Temple's bound for He₂H⁴⁺ as a bent triatomic

Nuclei 1–3, of charges 2, 1, 2, are fixed in the xy plane with R₁₂ = 2, R₂₃ = 3 and an angle of 120° at 2, which the x axis bisects. An electron in ℝ³, at distances r₁, r₂, r₃ from them, has H = −½Δ − 2/r₁ − 1/r₂ − 2/r₃ in atomic units. We enclose its ground energy E from a trial function's mean ⟨H⟩ and variance σ².

Bounds are rounded outwards (lower ones down, upper ones up), and gaps come from the printed numbers. Each basis's ⟨H⟩ and Eckart's numerator are rounded up, and ρ and Eckart's denominator down.

The point group is Cs, and no two sites are equivalent. The distances, which the sums use unrounded, are
site | to 1 | to 2 | to 3 | others' charge/distance, summed | ⟨H⟩ in its 1s orbital
1 | 0 | 2 | 4.36 | 0.959 | −2.96
2 | 2 | 0 | 3 | 1.67 | −2.11
3 | 4.36 | 3 | 0 | 0.792 | −2.79

The ground state has no node, so the group leaves it unchanged, and all trial functions below are invariant too. If ρ is at most the next level of that symmetry, then ⟨(H−E)(H−ρ)⟩ ≥ 0, so E ≥ ⟨H⟩ − σ²/(ρ − ⟨H⟩) once ⟨H⟩ < ρ. Birman–Schwinger with N Sturmian shells on each of the 3 sites and a bounded tail certifies these floors under the first three such levels:
N | lowest | second | third | time
2 | −4.51 | −4.51 | −2.79 | 20 ms
4 | −3.49 | −3.40 | −2.14 | 20 ms
6 | −3.19 | −3.04 | −2.05 | 50 ms
8 | −3.08 | −2.92 | −2.03 | 0.1 s
12 | −3.02 | −2.85 | −2.01 | 1.6 s
13 | −3.010 | −2.834 | −2.001 | 3.0 s
So take ρ = −2.84.

As a first trial function u, add up
3e^(−0.4r₁²) + 10e^(−2r₁²) + 7e^(−12r₁²);
e^(−2r₂²).
With T = −½Δ and V = T − H, normalized u has ⟨T⟩ = 1.8258, ⟨V⟩ = 4.7640, ‖Tu‖² = 12.40, 2⟨Tu,Vu⟩ = 36.30 and ⟨V²⟩ = 35.95. So ⟨H⟩ is in [−2.9383, −2.9382] and σ² = ‖Hu‖² − ⟨H⟩² ≈ 12.40 − 36.30 + 35.95 − 8.63, from unrounded integrals, is at most 3.42, which gives E ≥ −2.9383 − 3.42/0.0982 ≥ −37.8.

Now give each site Gaussians with exponents 0.1×2.5ʲ, j = 0–31 for s, 1–10 for p, 1–6 for d and 2–4 for f, and keep their combinations of that symmetry; the interval integrals take 2.0 s. Temple uses the Ritz vector, and Lehmann's bound is Temple's maximized over the basis, which grows in j or in angular momentum, whichever gives the smaller σ². The split is the percentage of σ² within 0.06 of a site, from 0.06 to 0.6, and beyond 0.6 (uncertified).
basis | size | ⟨H⟩ | σ² ≤ | split | Temple | Lehmann | its gap/(−E)
s, j≤3 | 12 | −2.803 | 3.94 | 40/52/8 | none | none | –
s, j≤6 | 21 | −2.965 | 2.83 | 87/12/1 | −25.61 | −23.13 | 676%
s, j≤10 | 33 | −2.970 | 0.581 | 95/1/4 | −7.44 | −7.15 | 140%
s, j≤15 | 48 | −2.970 | 0.0864 | 67/6/27 | −3.64 | −3.62 | 22%
s, j≤20 | 63 | −2.970 | 0.0342 | 18/14/68 | −3.24 | −3.22 | 8.4%
sp, j≤20 | 123 | −2.9816 | 0.00838 | 70/4/26 | −3.041 | −3.038 | 1.9%
sp, j≤25 | 138 | −2.9816 | 0.00315 | 20/12/68 | −3.004 | −3.002 | 0.68%
spd, j≤25 | 192 | −2.98209 | 0.000868 | 69/7/24 | −2.9882 | −2.9877 | 0.19%
spd, j≤31 | 210 | −2.98209 | 0.000326 | 18/18/64 | −2.9844 | −2.9839 | 0.061%
spdf, j≤31 | 246 | −2.982106 | 0.000117 | 38/16/46 | −2.98293 | −2.98278 | 0.023%
In the last row Temple's bound is 0.000117/0.142 ≈ 0.00082 under ⟨H⟩, and beats the Sturmian floor −3.010.

Raising the top exponent from 954 to 93132 divides σ² by 6.7 and lifts Temple's bound by 3.8, while the unrounded ⟨H⟩ moves by 2×10⁻⁵. A missing cusp costs variance in proportion to (charge × ψ)² at the site. The best ψ has |ψ| = 1.6 at {1}, |ψ| = 0.13 at {2} and |ψ| = 0.060 at {3}, which, counting every site, predicts shares of 100%, <1% and <1%; within 0.06 of the sites, the row s, j≤10 has 100%, <1% and <1%.

Leaving out some of the 246 functions moves the two unrounded bounds as follows:
left out | ⟨H⟩ rises by | Lehmann falls by
j>10 | 2.2×10⁻⁵ | 3.5
exponents up to 0.25 | 0.0016 | 0.034
p | 0.0079 | 0.15
d | 0.00035 | 0.013
f | 1.6×10⁻⁵ | 0.0011
those on {1} | 0.18 | no bound is left
those on {2} | 0.0025 | 0.079
those on {3} | 0.00022 | 0.00022

The second level's floor from N = 6, −3.04, is under E itself and can't serve as ρ. With ρ = −2.92 from N = 8, Temple's last gap would be 0.0019 in place of 0.00082. Lehmann's method with two levels under ρ = −2.01 gives E ≥ −2.98221. Its floor for the second level of this symmetry, with the second Ritz value, puts that level in [−2.79986, −2.79973], which is [0.18224, 0.18248] above E. By Eckart's inequality, at most (⟨H⟩ − E)/(ρ − E) ≤ 0.00011/0.142 ≤ 0.00078 of the last Ritz vector's squared norm lies outside the true state. Altogether −2.98221 ≤ E ≤ −2.982106.